Blume–Capel model on the hyperkagome lattice, with J₁, J₂, J₂′, h and D

The infinite hyperkagome lattice has sites (1,−1,−1), (2,0,−1), (−1,1,−1), (1,0,0), (0,1,0), (−1,2,0), (−1,−1,1), (0,0,1), (2,2,1), (0,−1,2), (2,1,2), (1,2,2), repeated with periods (4,0,0), (0,4,0) and (0,0,4), with metric R² = x² + y² + z². Each site has a spin S = 0 or ±1, and H = Σ J SᵢSⱼ + Σ D Sᵢ² − Σ h Sᵢ, counting each pair once, with couplings labelled by symmetry class.

class | R² | example | pairs per site
1 | 2 | (1,0,0) to (0,1,0) | 2
2 | 6 | (2,0,−1) to (0,1,0) | 2
2′ | 6 | (1,0,0) to (−1,−1,1) | 1

Bound the ground-state energy per site, E₀, for (J₁, J₂, J₂′, h, D) = (4, 1, 1, 1, −1), (4, 3, 4, 24, 5), (5, 2, 5, 11, 1) and (20, 5, 2, 29, 20).

With spatial averages M = ⟨S⟩, Q = ⟨S²⟩ and C = ⟨SᵢSⱼ⟩, the energy per site is E = 2J₁C₁ + 2J₂C₂ + J₂′C₂′ − hM + DQ. An inequality that holds in every state of a small cluster can be averaged over all the cluster's symmetry images. That makes it a linear constraint on these moments in any configuration, periodic or not. Below, a, b, c, … are the values on a cluster's sites, in order, and brackets give the classes of their pairs. Each step adds a constraint that the last optimum violates, and minimizes E again. The steps were picked from a wider search, with the final certificate known.

For (4, 1, 1, 1, −1), E = −M − Q + 8C₁ + 2C₂ + C₂′. Term by term, E ≥ −13 at the moments (M, Q, C₁, C₂, C₂′) = (1, 1, −1, −1, −1).
On the pair a (2,0,−1), b (0,1,0) [in class 2], the integer N = a+b has ⟨N⟩ = 2M and ⟨N²⟩ = 2Q + 2C₂, so N(N−1) ≥ 0 gives L₁ = −M + Q + C₂ ≥ 0. It was −1 at the last optimum; now linear programming gives E ≥ −12 at (0, 1, −1, −1, −1).
On the equilateral triangle a (1,0,0), b (0,1,0), c (0,0,1) [all pairs in class 1], ab + ac + bc ≥ −1 in all 3³ states, so L₂ = 1 + 3C₁ ≥ 0. It was −2; now E ≥ −20/3 at (0, 1, −1/3, −1, −1).
On (1,−1,−1), (1,0,0), (0,1,0) [ab, bc in class 1; ac in 2′], ab + ac + bc ≥ −1 in all 3³ states, so L₃ = 1 + 2C₁ + C₂′ ≥ 0. It was −2/3; now E ≥ −6 at (0, 1, −1/3, −1, −1/3).
On (2,0,−1), (1,0,0), (0,1,0) [ab, bc in 1; ac in 2], ab + ac + bc ≥ −1 in all 3³ states, so L₄ = 1 + 2C₁ + C₂ ≥ 0. It was −2/3; now E ≥ −16/3 at (2/3, 1, −1/3, −1/3, −1/3).
On (1,0,0), (0,1,0) [in class 1], −a − b + ab ≥ −1 in all 3² states, so L₅ = 1 − 2M + C₁ ≥ 0. It was −2/3; now E ≥ −5 at (1/3, 1, −1/3, −1/3, −1/3).
On the tetrahedron a (1,0,0), b (0,1,0), c (−1,−1,1), d (0,0,1) [ab, ad, bd, cd in 1; bc in 2; ac in 2′], N = a+b+c+d has ⟨N⟩ = 4M and ⟨N²⟩ = 4Q + 8C₁ + 2C₂ + 2C₂′, so N(N−1) ≥ 0 gives L₆ = −2M + 2Q + 4C₁ + C₂ + C₂′ ≥ 0. It was −2/3; now E ≥ −14/3 at (0, 1, −1/3, −1/3, −1/3).
The certificate is E + 14/3 = (2/3)L₂ + (1/2)L₃ + (3/2)L₄ + (1/2)L₆ + 2(1 − Q), in which no term is negative. From above, a search of periodic cells suggests S = −1 where z ≡ 1 mod 2; otherwise S = +1 (12-site cell). Per cell SᵢSⱼ sums to −8 over 24, −8 over 24 and −4 over 12 pairs, which matches the optimum, so E₀ = −14/3.
Relative to the ordering energy (a uniformly random configuration’s energy minus this one’s), −2/3 + 14/3 = 4, the gap went 208%, 183%, 50%, 33%, 17%, 8.3%, 0, and dropping one constraint reopens it to 33% (L₂), 8.3% (L₃), 25% (L₄) or 8.3% (L₆). For general couplings the multipliers are (2J₁ − 4J₂ − 2J₂′)/3 on L₂, (2J₂′ − h)/2 on L₃, (4J₂ − h)/2 on L₄, h/2 on L₆ and h − D on (1 − Q). Varying h alone, the proof holds for 0 ≤ h ≤ 2.

For (4, 3, 4, 24, 5), E = −24M + 5Q + 8C₁ + 6C₂ + 4C₂′. With L₁ to L₆, E ≥ −15 at (1, 1, 1, 0, −1).
On the sites of L₁, −a − b + ab ≥ −1 in all 3² states, so L₇ = 1 − 2M + C₂ ≥ 0. It was −1; now E ≥ −14 at (1, 0, 1, 1, −1).
On (1,0,0), (a)(a−1) ≥ 0 gives L₈ = −M + Q ≥ 0. It was −1; now E ≥ −63/5 at (3/5, 3/5, 1/5, 1/5, −1).
On (1,0,0), (−1,−1,1) [in class 2′], −a − b + ab ≥ −1 in all 3² states, so L₉ = 1 − 2M + C₂′ ≥ 0. It was −6/5; now E ≥ −19/2 at (1/2, 1/2, 0, 0, 0).
On the sites of L₆, N = a+b+c+d has ⟨N⟩ = 4M and ⟨N²⟩ = 4Q + 8C₁ + 2C₂ + 2C₂′, so (N−1)(N−2) ≥ 0 gives L₁₀ = 1 − 6M + 2Q + 4C₁ + C₂ + C₂′ ≥ 0. It was −1; now E ≥ −15/2 at (1/2, 1/2, 1/4, 0, 0).
On a (−1,1,−1), b (1,0,0), c (0,1,0), d (−1,−1,1), e (0,0,1), add these lines, whose means follow the arrows:
  −4a − 5(b + c + d + e) → −24M
  2d² + a² + b² + c² + e² → 6Q
  2(bc + be + ce + de) + ac → 9C₁
  3cd + 2ab → 5C₂
  2(ae + bd) → 4C₂′
Over 3⁵ states the least sum is −6, so L₁₁ = 6 − 24M + 6Q + 9C₁ + 5C₂ + 4C₂′ ≥ 0. It was −3/4; now E ≥ −29/4 at (1/4, 3/4, 0, −1/2, −1/2).
On the tetrahedron a (1,0,0), b (0,1,0), c (−1,−1,1), d (0,0,1), add:
  −d − 2(a + b + c) → −7M
  a² + b² + c² → 3Q
  2ab + ad + bd + cd → 5C₁
  2bc → 2C₂
  2ac → 2C₂′
Over 3⁴ states the least sum is −1, so L₁₂ = 1 − 7M + 3Q + 5C₁ + 2C₂ + 2C₂′ ≥ 0. It was −1/2; now E ≥ −57/8 at (3/8, 7/8, 0, −1/4, −1/4).
The certificate is E + 57/8 = (53/24)L₇ + (19/24)L₉ + (3/8)L₁₀ + (7/12)L₁₁ + (1/4)L₁₂. Take S = 0 at (0,0,1), (1,2,2), (−1,1,3); S = −1 at (0,1,0), (0,−1,2), (−2,1,2), (2,1,2), (0,3,2), (0,1,4); otherwise S = +1, with periods (4,4,0), (4,0,4), (0,4,4) (24-site cell). Per cell SᵢSⱼ sums to 0 over 48, −12 over 48 and −6 over 24 pairs, which matches the optimum, so E₀ = −57/8.
Relative to the ordering energy, 10/3 + 57/8 = 251/24, the gap went 75%, 66%, 52%, 23%, 3.6%, 1.2%, 0, and dropping one constraint reopens it to 7.0% (L₇), 3.7% (L₉), 0.28% (L₁₀), 3.6% (L₁₁) or 1.2% (L₁₂). The simpler choice of S = −1 where x + y − z ≡ 3 mod 4; otherwise S = +1 (12-site cell) has moments (1/2, 1, 0, 0, 0), so the certificate's nonzero term is L₁₂ = 1/2, and it lies (1/4)·(1/2) = 1/8 above the lower bound.

For (5, 2, 5, 11, 1), E = −11M + Q + 10C₁ + 4C₂ + 5C₂′. With L₁ to L₁₂, E ≥ −8 at (0, 1, 0, −1, −1).
On (1,0,0), (0,1,0), (−1,−1,1) [ab in 1; bc in 2; ac in 2′], −a − b − 2c + 2c² + ab + 2ac + 2bc ≥ −1 in all 3³ states, so L₁₃ = 1 − 4M + 2Q + C₁ + 2C₂ + 2C₂′ ≥ 0. It was −1; now E ≥ −51/7 at (1/7, 1, −1/7, −3/7, −5/7).
On the sites of L₁₃, ab + ac + bc ≥ −1 in all 3³ states, so L₁₄ = 1 + C₁ + C₂ + C₂′ ≥ 0. It was −2/7; now E ≥ −7 at (1/5, 1, −1/5, −1/5, −3/5).
On the sites of L₁₂, add:
  −(a + b + c + d) → −4M
  ab + ad + bd + cd → 4C₁
  bc → C₂
  ac → C₂′
Over 3⁴ states the least sum is −2, so L₁₅ = 2 − 4M + 4C₁ + C₂ + C₂′ ≥ 0. It was −2/5; now E ≥ −19/3 at (1/5, 13/15, −1/15, −1/3, −3/5).
On a (2,1,−2), b (1,−1,−1), c (1,0,0), d (0,1,0), e (−1,−1,1), add:
  −(b + d) − 2(a + e) − 4c → −10M
  4c² → 4Q
  2(bc + cd) → 4C₁
  2(ab + de) → 4C₂
  4(ac + ce) + bd → 9C₂′
Over 3⁵ states the least sum is −5, so L₁₆ = 5 − 10M + 4Q + 4C₁ + 4C₂ + 9C₂′ ≥ 0. It was −8/15; now E ≥ −25/4 at (1/4, 1, 0, −1/2, −1/2).
The certificate is E + 25/4 = (7/32)L₉ + (3/16)L₁₃ + (15/16)L₁₄ + (33/16)L₁₅ + (5/32)L₁₆. Take S = −1 at (2,0,−1), (−1,2,0), (−1,3,1), (3,3,1), (0,−1,2), (1,−1,3), (−1,1,3), (3,1,3), (1,3,3); otherwise S = +1, with periods (4,4,0), (4,0,4), (0,4,4) (24-site cell). Per cell SᵢSⱼ sums to 0 over 48, −24 over 48 and −12 over 24 pairs, which matches the optimum, so E₀ = −25/4.
Relative to the ordering energy, 2/3 + 25/4 = 83/12, the gap went 25%, 15%, 11%, 1.2%, 0, and dropping one constraint reopens it to 0.071% (L₁₃), 4.7% (L₁₄), 11% (L₁₅) or 1.2% (L₁₆). Dropping just L₉ costs nothing. As C₂ = −1/2 + (9/16)L₉ + (5/8)L₁₃ + (9/8)L₁₄ − (1/8)L₁₅ − (5/16)L₁₆, any configuration within ε of E₀ has −1/2 − 2ε ≤ C₂ ≤ −1/2 + (10/3)ε.

For (20, 5, 2, 29, 20), E = −29M + 20Q + 40C₁ + 10C₂ + 2C₂′. With L₁ to L₁₆, E ≥ −41/4 at (1/4, 1/4, −1/3, 1/3, 1).
On the sites of L₅, (a+b)(a+b−1) ≥ 0 gives L₁₇ = −M + Q + C₁ ≥ 0. It was −1/3, but (1/4, 7/12, −1/3, −1/3, 1) still reaches −41/4.
On the sites of L₄, (a+b+c)(a+b+c−1) ≥ 0 gives L₁₈ = −3M + 3Q + 4C₁ + 2C₂ ≥ 0. It was −1; now E ≥ −19/3 at (1/3, 2/3, −1/3, 1/6, 5/6).
On the sites of L₂, (a+b+c)(a+b+c−1) ≥ 0 gives L₁₉ = −M + Q + 2C₁ ≥ 0. It was −1/3; now E ≥ −35/8 at (3/8, 7/8, −1/4, −1/4, 3/4).
On the tetrahedron a (1,−1,−1), b (1,0,0), c (0,1,0), d (−1,−1,1) [ab, bc in 1; cd in 2; ac, bd in 2′; ad in a further class 3, with R² = 8], N = a+b−c−d has ⟨N⟩ = 0 and ⟨N²⟩ = 4Q + 2C₂ − 4C₂′ − 2C₃, so N(N−1) ≥ 0 gives 2Q + C₂ − 2C₂′ − C₃ ≥ 0. On the rectangle a (2,0,−1), b (3,2,0), c (0,0,1), d (1,2,2) [ab in 2′; cd in a further class 2″, with R² = 6; ac, bd in a further class 3′, with R² = 8; ad, bc in a further class 5′′′′, with R² = 14], N = a−3b+c+3d has ⟨N⟩ = 2M and ⟨N²⟩ = 20Q − 6C₂′ + 6C₂″ − 16C₃′, so N(N−1) ≥ 0 gives −M + 10Q − 3C₂′ + 3C₂″ − 8C₃′ ≥ 0. On a (−1,1,−1), b (1,0,0), c (0,1,0), d (−1,2,0), e (0,0,1) [ac, ad, bc, be, cd, ce in 1; ab, de in 2; ae in 2′; bd in 3′], N = a+b+2c+d+e has ⟨N⟩ = 6M and ⟨N²⟩ = 8Q + 20C₁ + 4C₂ + 2C₂′ + 2C₃′, so (N−1)(N−2) ≥ 0 gives 1 − 9M + 4Q + 10C₁ + 2C₂ + C₂′ + C₃′ ≥ 0. On a (2,0,−1), b (3,1,−1), c (1,3,−1), d (1,0,0), e (0,1,0), f (3,2,0), g (2,2,1) [ab, ad, bf, de, fg in 1; ae, bd, bg in 2; af in 2′; ce, cg, eg in 2″; cf, dg in a further class 2‴, with R² = 6; ag, bc, df in 3; cd, ef in a further class 4, with R² = 10; ac, be in a further class 4′, with R² = 10], N = a+b−c+d+e+f+g has ⟨N⟩ = 5M and ⟨N²⟩ = 7Q + 10C₁ + 6C₂ + 2C₂′ − 2C₂″ + 2C₃, so (N−1)(N−2) ≥ 0 gives 2 − 15M + 7Q + 10C₁ + 6C₂ + 2C₂′ − 2C₂″ + 2C₃ ≥ 0. Adding these four with weights 6, 2, 16 and 3 cancels C₂″, C₃ and C₃′ and leaves L₂₀ = 22 − 191M + 117Q + 190C₁ + 56C₂ + 4C₂′ ≥ 0. It was −23/4; now E ≥ −373/87 at (25/87, 83/87, −1/3, −1/3, 71/87).
On the sites of L₁₂, add:
  −(a + c) − 2(b + d) → −6M
  2(b² + d²) → 4Q
  4bd + 2(ab + ad + cd) → 10C₁
  2bc → 2C₂
  ac → C₂′
Over 3⁴ states the least sum is −1, so L₂₁ = 1 − 6M + 4Q + 10C₁ + 2C₂ + C₂′ ≥ 0. It was −8/87; now E ≥ −409/99 at (29/99, 95/99, −1/3, −1/3, 91/99).
The certificate is E + 409/99 = (76/99)L₂ + (13/11)L₁₈ + (53/66)L₁₉ + (5/66)L₂₀ + (56/33)L₂₁. Take S = −1 at (1,2,−2), (2,5,−2), (3,1,−1), (1,4,0), (0,0,1), (3,3,1), (1,−2,2), (1,3,3), (3,5,3), (1,0,4), (3,2,4), (3,−1,5); S = 0 at (0,−1,−2), (0,3,−2), (1,−1,−1), (2,0,−1), (3,−2,0), (0,5,0), (2,−2,1), (2,2,1), (2,1,2), (2,0,3), (0,5,4), (0,4,5); otherwise S = +1, with periods (4,0,0), (0,8,0), (0,0,8) (48-site cell). Per cell SᵢSⱼ sums to −24 over 96, −16 over 96 and 26 over 48 pairs, and the moments are (1/4, 3/4, −1/4, −1/6, 13/24), so −409/99 ≤ E₀ ≤ −17/6. The gap, (76/99)·(1/4) + (13/11)·(1/6) + (5/66)·(22/3) + (56/33)·(5/24) = 257/198, comes from L₂ = 1/4, L₁₈ = 1/6, L₂₀ = 22/3 and L₂₁ = 5/24. The search did not close it.
Relative to the ordering energy, 40/3 + 17/6 = 97/6, the gap went 46%, 46%, 22%, 9.5%, 9.0%, 8.0%, and dropping one constraint widens it to 10% (L₁₈), 9.7% (L₁₉), 9.5% (L₂₀) or 9.0% (L₂₁). Dropping just L₂ costs nothing. The simpler choice of S = +1 where x + y − z ≡ 3 mod 4; otherwise S = 0 (12-site cell) has moments (1/4, 1/4, 0, 0, 0), so the certificate's nonzero terms are L₂ = 1, L₂₀ = 7/2 and L₂₁ = 1/2, and it lies (76/99)·1 + (5/66)·(7/2) + (56/33)·(1/2) = 745/396 above the lower bound.

The searches whose results were kept took 0.9 s.